From DQ towards DQG, one inequality at a time: triplet H₂BB with B1–B2 at 1.9 Å, (4e, 6o)

The model geometry, chosen for the triplet, is planar C2v, with these bond lengths in Å: B1–B2 1.60; B2–H1, B2–H2 1.21. Angle: H1–B2–H2 122°. From there B1–B2 is set to 1.9 Å, the pieces moving rigidly. H is the Coulomb Hamiltonian of 4 electrons in the 6 natural orbitals of a ³B₁ CASSCF/def2-SVP solution, with 4 inner orbitals (3 a₁, 1 b₂) kept full. This finite model is defined by its integrals in double precision, and its lower bounds say nothing about the continuum.

Orbitals (C2v labels; main atomic weights):
1 (a₁): σ(B1–B2); B1 2s 55%, B2 2p 31%
2 (a₁): on B1; B1 2p 60%, B1 2s 29%
3 (b₁): π(B1–B2); B1 2p 76%, B2 2p 23%
4 (b₂): B1 2p
5 (b₁): π*(B1–B2); B2 2p 68%, B1 2p 23%
6 (a₁): σ*(B1–B2); B1 2p 32%, B2 2p 31%, B2 2s 19%

The determinant Φ with occupations |211000⟩ and unpaired spins up lies at −50.3197 hartree. E is H's lowest triplet eigenvalue, in millihartree (mEh) from there, and −E will be called the correlation energy. Starting from the DQ lower bound, how much does each short violated inequality of type G buy?

Energy bounds are rounded outwards (lower ones down, upper ones up). The gaps and percentages that follow come from the printed numbers.

⟨H⟩ is linear in the one- and two-electron density matrices (the moments), so its minimum under conditions that every state obeys is a lower bound, here certified in interval arithmetic. The minimizing moments are called the optimum. With annihilators a, occupations n = a†a and their total N, ⟨B†B⟩ ≥ 0 for any linear combination B of monomials aa (D), a†a† (Q) or a†a (G). With S_z = S = 1, the sum rules are ⟨X(N↑ − 3)⟩ = ⟨X(N↓ − 1)⟩ = ⟨XS₊⟩ = 0 for X = 1 or a†a.

Full CI (30 ³B₁ functions) gives a state Ψ with the leading weights |211000⟩ 0.952, |120010⟩ 0.011, |011200⟩ 0.0081, |111001⟩ 0.0054, |110011⟩ 0.0050, |102010⟩ 0.0045 and occupations 1.941, 0.998, 0.986, 0.026, 0.026, 0.024. Ψ proves E ≤ −39.229 and is numerically exact, so a lower bound's gap to that is its own slack. DQ gives E ≥ −89.1, a gap of 127% of the correlation energy, and DQG gives E ≥ −40.275 (2.7%, in 0.2 s). Each step below finds a few monomials that expose a violation in the last optimum, imposes the condition on all their combinations (a small block of its matrix), and minimizes again. Progress is given as a share of the way from DQ to DQG. Moments are uncertified, and those of the DQ optimum include the occupations 1.836, 0.961, 0.913, 0.148, 0.082, 0.060.

Step 1. The optimum violates G on orbitals 5 [π*(B1–B2)] and 6 [σ*(B1–B2)]. For B = a†₅↑a₆↑, B†B = (1−n₅↑)n₆↑ = n₆↑ − n₅↑n₆↑ has the mean 0.011 in Ψ, but −0.040 in that optimum. Then E ≥ −85.9, up by 3.2, and 6.6% of the way.

Step 2. The optimum violates G on orbital 4 [B1 2p]. For B = a†₄↑a₄↓, B†B = (1−n₄↑)n₄↓ = n₄↓ − n₄↑n₄↓ has the rounded mean 0.000 in Ψ, but −0.027 in that optimum. Then E ≥ −83.4, up by 2.5, and 12% of the way.

Step 3. The optimum violates G on orbitals 1 [σ(B1–B2)], 2 [on B1], 3 [π(B1–B2)], 5 [π*(B1–B2)] and 6 [σ*(B1–B2)]. Take B₁ = a†₅↑a₃↑, B₂ = a†₁↓a₂↓ and B₃ = a†₂↑a₆↑.
rounded mean of | Ψ | after step 2
B₁†B₁ = n₃↑(1−n₅↑) = n₃↑ − n₃↑n₅↑ | 0.974 | 0.892
B₂†B₂ = (1−n₁↓)n₂↓ = n₂↓ − n₁↓n₂↓ | 0.015 | 0.039
B₃†B₃ = (1−n₂↑)n₆↑ = n₆↑ − n₂↑n₆↑ | 0.008 | 0.030
B₁†B₂ = a†₃↑a₅↑a†₁↓a₂↓ = a†₁↓a†₃↑a₅↑a₂↓ | 0.100 | 0.176
B₁†B₃ = a†₃↑a₅↑a†₂↑a₆↑ = −a†₂↑a†₃↑a₆↑a₅↑ | −0.053 | −0.183
B₂†B₃ = a†₂↓a₁↓a†₂↑a₆↑ = −a†₂↑a†₂↓a₆↑a₁↓ | −0.005 | 0.003
For B = B₁ − 2B₂ + 2B₃, the last column gives ⟨B†B⟩ = 0.892 + 4×0.039 + 4×0.030 − 4×0.176 − 4×0.183 − 8×0.003 = −0.292, against 0.494 in Ψ. Then E ≥ −81.1, up by 2.3, and 16% of the way.

Step 4. The optimum violates G on orbitals 1 [σ(B1–B2)] and 2 [on B1]. Take B₁ = a†₂↑a₂↓ and B₂ = a†₁↑a₂↓.
rounded mean of | Ψ | after step 3
B₁†B₁ = (1−n₂↑)n₂↓ = n₂↓ − n₂↑n₂↓ | 0.004 | 0.013
B₂†B₂ = (1−n₁↑)n₂↓ = n₂↓ − n₁↑n₂↓ | 0.001 | −0.005
B₁†B₂ = −n₂↓a†₁↑a₂↑ | −0.002 | 0.037
The last column's −0.005 for B₂ is already impossible, and the cross term makes it worse. For B = B₁ − B₂, ⟨B†B⟩ = 0.013 − 0.005 − 2×0.037 = −0.066, against 0.009 in Ψ. Then E ≥ −80.3, up by 0.8, and 18% of the way.

Step 5. The optimum violates G on orbital 1 [σ(B1–B2)]. For B = a†₁↑a₁↓, B†B = (1−n₁↑)n₁↓ = n₁↓ − n₁↑n₁↓ has the mean 0.002 in Ψ, but −0.019 in that optimum. Then E ≥ −79.2, up by 1.1, and 20% of the way.

Step 6. The optimum violates G on orbitals 1 [σ(B1–B2)] and 2 [on B1]. Take B₁ = a†₂↑a₁↓ and B₂ = a†₁↑a₁↓.
rounded mean of | Ψ | after step 5
B₁†B₁ = n₁↓(1−n₂↑) = n₁↓ − n₁↓n₂↑ | 0.003 | 0.028
B₂†B₂ = (1−n₁↑)n₁↓ = n₁↓ − n₁↑n₁↓ | 0.002 | 0.000
B₁†B₂ = −n₁↓a†₁↑a₂↑ | −0.002 | −0.058
In the last column B₂ has a mean square of about zero, which by Cauchy–Schwarz leaves no room for such a cross term. For B = B₁ + B₂, ⟨B†B⟩ = 0.028 + 0.000 − 2×0.058 = −0.088, against 0.001 in Ψ. Then E ≥ −73.9, up by 5.3, and 31% of the way.

Step 7. The optimum violates G on orbitals 1 [σ(B1–B2)], 2 [on B1], 3 [π(B1–B2)] and 5 [π*(B1–B2)]. Take B₁ = a†₂↑a₁↓ and B₂ = a†₃↑a₅↓.
rounded mean of | Ψ | after step 6
B₁†B₁ = n₁↓(1−n₂↑) = n₁↓ − n₁↓n₂↑ | 0.003 | 0.026
B₂†B₂ = (1−n₃↑)n₅↓ = n₅↓ − n₃↑n₅↓ | 0.000 | −0.001
B₁†B₂ = a†₁↓a₂↑a†₃↑a₅↓ = a†₁↓a†₃↑a₅↓a₂↑ | 0.000 | −0.026
The last column's −0.001 for B₂ is already impossible, and the cross term makes it worse. For B = B₁ + B₂, ⟨B†B⟩ = 0.026 − 0.001 − 2×0.026 = −0.027, against 0.003 in Ψ. Then E ≥ −73.6, up by 0.3, and 32% of the way.

Step 8. The optimum violates G on orbitals 1 [σ(B1–B2)], 2 [on B1], 3 [π(B1–B2)] and 5 [π*(B1–B2)]. Take B₁ = a†₅↑a₁↓ and B₂ = a†₂↑a₃↓.
rounded mean of | Ψ | after step 7
B₁†B₁ = n₁↓(1−n₅↑) = n₁↓ − n₁↓n₅↑ | 0.952 | 0.891
B₂†B₂ = (1−n₂↑)n₃↓ = n₃↓ − n₂↑n₃↓ | 0.004 | −0.004
B₁†B₂ = a†₁↓a₅↑a†₂↑a₃↓ = −a†₁↓a†₂↑a₅↑a₃↓ | −0.065 | −0.097
The last column's −0.004 for B₂ is already impossible, and the cross term makes it worse. For B = B₁ + 6B₂, ⟨B†B⟩ = 0.891 − 36×0.004 − 12×0.097 = −0.417, against 0.316 in Ψ. Then E ≥ −73.2, up by 0.4, and 33% of the way.

Step 9. The optimum violates G on orbitals 1 [σ(B1–B2)], 2 [on B1] and 4 [B1 2p]. Take B₁ = a†₂↑a₁↓ and B₂ = a†₄↑a₄↓.
rounded mean of | Ψ | after step 8
B₁†B₁ = n₁↓(1−n₂↑) = n₁↓ − n₁↓n₂↑ | 0.003 | 0.024
B₂†B₂ = (1−n₄↑)n₄↓ = n₄↓ − n₄↑n₄↓ | 0.000 | 0.000
B₁†B₂ = a†₁↓a₂↑a†₄↑a₄↓ = a†₁↓a†₄↑a₄↓a₂↑ | 0.000 | 0.022
In the last column B₂ has a mean square of about zero, which by Cauchy–Schwarz leaves no room for such a cross term. For B = B₁ − B₂, ⟨B†B⟩ = 0.024 + 0.000 − 2×0.022 = −0.020, against 0.003 in Ψ. Then E ≥ −72.8, up by 0.4, and 33% of the way.

Step 10. The optimum violates G on orbitals 1 [σ(B1–B2)], 2 [on B1], 3 [π(B1–B2)] and 5 [π*(B1–B2)]. Take B₁ = a†₃↑a₁↓ and B₂ = a†₂↑a₅↓.
rounded mean of | Ψ | after step 9
B₁†B₁ = n₁↓(1−n₃↑) = n₁↓ − n₁↓n₃↑ | 0.004 | 0.005
B₂†B₂ = (1−n₂↑)n₅↓ = n₅↓ − n₂↑n₅↓ | 0.000 | −0.003
B₁†B₂ = a†₁↓a₃↑a†₂↑a₅↓ = a†₁↓a†₂↑a₅↓a₃↑ | 0.000 | −0.013
The last column's −0.003 for B₂ is already impossible, and the cross term makes it worse. For B = B₁ + B₂, ⟨B†B⟩ = 0.005 − 0.003 − 2×0.013 = −0.024, against 0.004 in Ψ. Then E ≥ −72.6, up by 0.2, and 34% of the way.

Some later steps, taken in the same way:
step | type | the block's lowest eigenvalue | E ≥ | of the way | gap over −E
15 | G | −0.011 | −71.0 | 37% | 81%
20 | G | −0.0068 | −69.2 | 41% | 76%
30 | G | −0.0044 | −67.7 | 44% | 73%
40 | G | −0.0058 | −66.5 | 46% | 70%

At step 10, withdrawing the block of step 1, 2, 3, 4, 5, 6, 7, 8, 9 or 10 would cost 2.0, under 0.1, 2.1, 0.1, under 0.1, 5.8, 0.4, 0.6, 0.4 or 0.2 mEh. After step 40, the whole matrix still has an eigenvalue of −0.085 in G.